An electron in a layer with a magnetic field and a Neumann wall: local-energy bounds

In effective atomic units, H = −½ d²/dz² + 0.00125z² acts in the 1D continuum region 0 < z < 10, with ψ = 0 at z = 0 and ∂ψ/∂z = 0 at z = 10. A magnetic field B = 0.05 lies in the plane of the walls, and the momentum along them centres its parabola at z = 0. Bound E, the lowest level, from both sides.

Bounds, including intermediate ones, are rounded outwards (lower ones down, upper ones up). Gaps and shortfalls come from the printed numbers.

Since 0.00125z² ≥ 0, and the lowest level without it is at least 0.01233, E ≥ 0.01233.

Put z = 10x and write ψ = f(x). On 0 < x < 1,
  Hf = [−f″ + 25x² f]/200.
The boundary conditions are f(0) = 0 and f′(1) = 0. If f > 0 inside, E lies between the extremes of the local energy e = Hf/f (Barta). For e to stay finite, f needs f″(0) = 0.

For f = a₀ + a₁x + a₂x² + a₃x³ that means a₀ = 0, a₂ = 0 and a₁ + 2a₂ + 3a₃ = 0, so f = 3x − x³ = x(3 − x²). Then e = (6 + 75x² − 25x⁴)/(600 − 200x²), which is least at x = 0 and greatest at x = 1, so 0.01 ≤ E ≤ 0.14.

Degree 5 allows:
  f = x(5 − 15x² + 15x³ − 4x⁴) = 5x − 15x³ + 15x⁴ − 4x⁵,
  f′ = 5 − 45x² + 60x³ − 20x⁴,
  f″ = −90x + 180x² − 80x³,
  200·Hf = 90x − 180x² + 205x³ − 375x⁵ + 375x⁶ − 100x⁷,
  e = (18 − 36x + 41x² − 75x⁴ + 75x⁵ − 20x⁶)/(200 − 600x² + 600x³ − 160x⁴).
Expand both polynomials in x^j(1 − x)^(6 − j):
j | numerator | denominator | ratio
0 | 18 | 200 | 0.0900
1 | 72 | 1200 | 0.0600
2 | 131 | 2400 | 0.0546
3 | 164 | 2200 | 0.0745
4 | 81 | 1040 | 0.0779
5 | 17 | 280 | 0.0607
6 | 3 | 40 | 0.0750
The denominators are positive, so f has no other zero and e is a weighted mean of the ratios. Rows 2 and 0, rounded outwards, prove 0.0545 ≤ E ≤ 0.0900. Subdivision sharpens that to 0.0644 ≤ E ≤ 0.0900, with e least near x = 0.36.

Degree 9 does better:
  f = x(21 − 48x² + x³ + 59x⁴ + 2x⁵ − 71x⁶ + 51x⁷ − 11x⁸) = 21x − 48x³ + x⁴ + 59x⁵ + 2x⁶ − 71x⁷ + 51x⁸ − 11x⁹,
  f′ = 21 − 144x² + 4x³ + 295x⁴ + 12x⁵ − 497x⁶ + 408x⁷ − 99x⁸,
  f″ = −288x + 12x² + 1180x³ + 60x⁴ − 2982x⁵ + 2856x⁶ − 792x⁷,
  200·Hf = 288x − 12x² − 655x³ − 60x⁴ + 1782x⁵ − 2831x⁶ + 2267x⁷ + 50x⁸ − 1775x⁹ + 1275x¹⁰ − 275x¹¹,
  e = (288 − 12x − 655x² − 60x³ + 1782x⁴ − 2831x⁵ + 2267x⁶ + 50x⁷ − 1775x⁸ + 1275x⁹ − 275x¹⁰)/(4200 − 9600x² + 200x³ + 11800x⁴ + 400x⁵ − 14200x⁶ + 10200x⁷ − 2200x⁸).
Expand both polynomials in x^j(1 − x)^(10 − j):
j | numerator | denominator | ratio
0 | 288 | 4200 | 0.06857
1 | 2868 | 42000 | 0.06829
2 | 12197 | 179400 | 0.06799
3 | 28828 | 427400 | 0.06745
4 | 42494 | 626400 | 0.06784
5 | 40985 | 596200 | 0.06874
6 | 25860 | 381800 | 0.06773
7 | 11220 | 166800 | 0.06727
8 | 3325 | 48600 | 0.06842
9 | 592 | 8800 | 0.06727
10 | 54 | 800 | 0.06750
Rows 7 and 5, rounded outwards, prove 0.06726 ≤ E ≤ 0.06875. Subdivision sharpens that to 0.06747 ≤ E ≤ 0.06858, with e least near x = 0.98.

The next level is Δ ≈ 0.0947 higher. Polynomials fitted to flatten e about a numerical solution's energy, checked exactly, give:
degree | lower | upper | gap/Δ | seconds
5 | 0.060 | 0.078 | 0.19 | 0.007
7 | 0.0673 | 0.0684 | 0.012 | 0.01
9 | 0.067852 | 0.067916 | 6.8e-4 | 0.01
11 | 0.0678828 | 0.0678852 | 2.5e-5 | 0.03
14 | 0.067883978 | 0.067883999 | 2.2e-7 | 0.03

At E ≈ 0.06788 the eigenfunction's series begins x − 2.26x³ + 2.79x⁵, and f/21 begins x − 2.29x³ + 0.0476x⁴ + 2.81x⁵. The printed f of degree 9 has ⟨z⟩ ≈ 5.513, against 5.518 for the eigenfunction (both uncertified). Its bounds are 0.012 Δ apart, while its mean energy is only 1.7e-6 Δ above E (from unrounded values). The comparison bound falls short of the best upper bound by 0.59 Δ (potential's minimum).

Local-energy bounds on the same level with ∂ψ/∂z = −σψ at z = 10:
σ | lower | upper
0 | 0.067883 | 0.067884
0.1 | 0.070749 | 0.070750
1 | 0.077890 | 0.077891
∞ (ψ = 0) | 0.081428 | 0.081429